10 repelling beads joined by 12 springs

Classical beads a to j move in a plane. Each of the springs ab, aj, bc, bg, bj, cd, de, ef, eh, ei, fg, hi has the energy r²/2, and each of the 45 pairs of beads adds −ln r, r being their distance. Springs can cross. Enclose the lowest energy E₀.

Bounds are rounded outwards (lower ones down, upper ones up), the best c down, and energies in other dimensions up. Unless stated otherwise, gaps come from the printed bounds.

For any w > 0, −ln r ≥ m(w) − wr²/2 with m = (1 + ln w)/2, and equality at w = 1/r². Giving each pair a weight w leaves Σ m(w) plus a quadratic form in the positions, with the matrix Ω = L − L(w), where L is the springs' graph Laplacian and L(w) that of the weights. So Ω ⪰ 0 proves E₀ ≥ Σ m(w).

Equal weights. The degrees are 2, 4, 2, 2, 4, 2, 2, 2, 2, 2, and det(λ − L) = λ(λ − 1)²(λ − 3)³(λ − 5)(λ³ − 8λ² + 15λ − 4). Its lowest nonzero root, 0.31867, must cover the eigenvalue 10w of L(w), so w = 0.03186 (rounded down) and E₀ ≥ −55.05.

Paths. There are 12, 14, 11, 4, 4 pairs at graph distances D = 1, 2, 3, 4, 5. Try w = c/D². By Cauchy–Schwarz a pair's r² is at most D times the sum of r² along a shortest path, so it loads each spring there by c/D, shared equally among such paths. The loads, divided by c, are
bc bg de ef: 1 + 4/2 + (7/2)/3 + 2/4 + 2/5 = 5.0667
cd fg: 1 + 2/2 + (11/2)/3 + 2/4 + 2/5 = 4.7333
ab bj eh ei: 1 + 2/2 + 2/3 + 1/4 + 2/5 = 3.3167
aj hi: 1
Loads up to 1 keep Ω ⪰ 0, so c ≈ 0.1974. The unrounded c gives m ≈ −0.3113, −1.0045, −1.4100, −1.6976, −1.9208 and E₀ ≥ −47.79. Testing Ω directly allows c = 0.2483, for −42.62.

Free weights. E is convex in the Gram matrix of the beads, so its minimum in 9 dimensions is easy to find, and its unrounded distances give the best w, here rounded down.
pairs | D | r | w | m | r in 2D
ab bj eh ei | 1 | 1.757 | 0.323 | −0.0651 | 1.76
aj hi | 1 | 0.904 | 1.22 | 0.5994 | 0.90
bc bg de ef | 1 | 2.270 | 0.194 | −0.3199 | 2.27
cd fg | 1 | 2.282 | 0.192 | −0.3251 | 2.28
ac ag cj dh di fh fi gj | 2 | 3.857 | 0.0672 | −0.8500 | 3.72–3.99
bd bf ce eg | 2 | 4.390 | 0.0518 | −0.9802 | 4.39
cg df | 2 | 2.309 | 0.187 | −0.3383 | 2.30
ad af ch ci dj fj gh gi | 3 | 6.062 | 0.0272 | −1.3023 | 5.98–6.15
be | 3 | 6.190 | 0.026 | −1.3248 | 6.20
cf dg | 3 | 3.246 | 0.0949 | −0.6775 | 3.24
ae bh bi ej | 4 | 7.901 | 0.016 | −1.5676 | 7.91
ah ai hj ij | 5 | 9.607 | 0.0108 | −1.7641 | 9.60–9.64
Ω has the diagonal 0.231, 2.804, 1.092, 1.092, 2.804, 1.092, 1.092, 0.231, 0.231, 0.231, and exact elimination finds only the positive pivots 0.231, 0.817, 0.618, 0.234, 0.673, 0.283, 0.006, 0.005, 0.0005. So E₀ ≥ −38.814. Weights of 14 digits (<0.01 s) give −38.783, and with the best of 150 descents in 2D,
−38.783 ≤ E₀ ≤ −38.770.

Relative to the spring energy, which the virial theorem fixes at 22.5, the gap is 72% with equal weights, 40% with paths, 17% with the best c and 0.058% with free weights. The relaxed optimum spans 4 dimensions (numerically), with Σx² = 116, 5.33, 0.408, 0.408 along its principal axes. The trial has Σx² = 116, 6.09. Of the gap, from unrounded values, under 0.1% is the quadratic form Ω, and the tangents lose over 99.9%, led by the rows of ac (84.9%) and ad (13.9%). The best energies found in 1D (−36.600) and in 3D (−38.782) obey the same bound.